Bottom of the lowest band, from local energies, in a rectangular lattice with plane group p2gg

A particle in the infinite continuum has H = −∇² + V, where

V = 0.8 C₁ − 0.6 C₂
C₁ = cos x cos y
C₂ = sin 2x sin y

The coordinates are the phases bᵢ·r of the cell's reciprocal basis, so ∇² = ∂x² + 0.5∂y², with energies in units of ħ²b₁²/2m. Reciprocal vectors G = (h, j) have integer entries, and |G|² = h² + 0.5j². Bound the least energy E₀, which is measured from V's mean.

Bounds are rounded outwards (lower ones down, upper ones up). Percentages come from the printed numbers.

Term by term V ≥ −(0.8×1 + 0.6×1) = −1.4, and subdividing the cell proves V ≥ v = −0.867. To improve on E₀ ≥ −0.867, write H = (∇ + ∇S)†·(∇ + ∇S) + ε, with S real and periodic. Here ε = V + ∇²S − |∇S|² is the local energy of exp(−S). The first term is nonnegative and annihilates exp(−S), so min ε ≤ E₀ ≤ max ε (Barta).

Build S from C₁ and C₂. Each symmetrized wave C below has −∇²C = tC, so its coefficient in ∇Cᵢ·∇Cⱼ is that in CᵢCⱼ times (tᵢ + tⱼ − t)/2.

wave | t | size at most
C₁ | 1.5 | 1
C₂ | 4.5 | 1
C₃ = cos 2y | 2 | 1
C₄ = sin x sin 2y | 3 | 1
C₅ = cos 2x | 4 | 1
C₆ = cos 2x cos 2y | 6 | 1
C₇ = sin 3x sin 2y | 11 | 1
C₈ = cos 4x | 16 | 1
C₉ = cos 4x cos 2y | 18 | 1

C₁² = 1/4 + (1/4) C₃ + (1/4) C₅ + (1/4) C₆, so |∇C₁|² = 3/8 + (1/8) C₃ − (1/8) C₅ − (3/8) C₆
C₁C₂ = (1/4) C₄ + (1/4) C₇, so ∇C₁·∇C₂ = (3/8) C₄ − (5/8) C₇
C₂² = 1/4 − (1/4) C₃ − (1/4) C₈ + (1/4) C₉, so |∇C₂|² = 9/8 − (7/8) C₃ + (7/8) C₈ − (9/8) C₉

For S = s₁C₁ + s₂C₂, ε has mean −0.375 s₁² − 1.125 s₂², and its terms include C₁ times 0.8 − 1.5 s₁ and C₂ times −0.6 − 4.5 s₂.

The coefficients 8/15 and −2/15 would make ∇²S cancel V. Tuned for a term-by-term estimate, S = 0.53 C₁ − 0.13 C₂ gives
ε = −0.12435 + 0.005 C₁ − 0.015 C₂ − 0.020325 C₃ + 0.051675 C₄ + 0.0351125 C₅ + 0.1053375 C₆ − 0.086125 C₇ − 0.0147875 C₈ + 0.0190125 C₉.
The waves add up to at most 0.3524 in size, so E₀ ≥ −0.477.

Tuned for the true minimum, S = 0.39 C₁ − 0.13 C₂ gives
ε = −0.07605 + 0.215 C₁ − 0.015 C₂ − 0.004225 C₃ + 0.038025 C₄ + 0.0190125 C₅ + 0.0570375 C₆ − 0.063375 C₇ − 0.0147875 C₈ + 0.0190125 C₉.
Subdivision proves −0.250 ≤ ε ≤ 0.22 everywhere.

Since min ε is concave in S, it can be maximized numerically, and then proved by subdivision. The listed waves join S in order of their terms' sizes in the last ε above. The shortfall is measured from the upper end of −0.122393 ≤ E₀ ≤ −0.122392, which Ritz's method and a Schur complement give in 441 fully symmetric functions (the ground state is positive, so it has that symmetry).

waves in S | rounded coefficients of C₁, C₂ | E₀ ≥ | relative shortfall | time
C₁ and C₂ | 0.39, −0.13 | −0.246 | 101% | 20 ms
+ C₆, C₇ | 0.48, −0.14 | −0.186 | 52% | 45 ms
+ C₄, C₅, C₉ | 0.50, −0.12 | −0.150 | 23% | 58 ms
+ C₃, C₈ | 0.50, −0.13 | −0.142 | 16% | 52 ms
+ 9 more from the previous row's ε | 0.52, −0.13 | −0.1250 | 2.1% | 0.1 s
+ 18 more from the previous row's ε | 0.52, −0.13 | −0.12257 | 0.15% | 0.5 s

The dual of the first row minimizes the energy over densities subject only to the uncertainty relation ⟨−∇²⟩ ≥ (9/16) ⟨C₁⟩²/⟨3/8 + (1/8) C₃ − (1/8) C₅ − (3/8) C₆⟩ and those for other mixtures of C₁ and C₂. These means are uncertified:

mean of | relaxed density | ground state
C₁ | −0.40 | −0.25
C₂ | 0.12 | 0.06
−∇² | 0.16 | 0.11

Second-order perturbation theory gives −0.8²×(1/4)/1.5 − 0.6²×(1/4)/4.5 ≈ −0.1267, which is provably too low, by about 3.5% of |E₀|.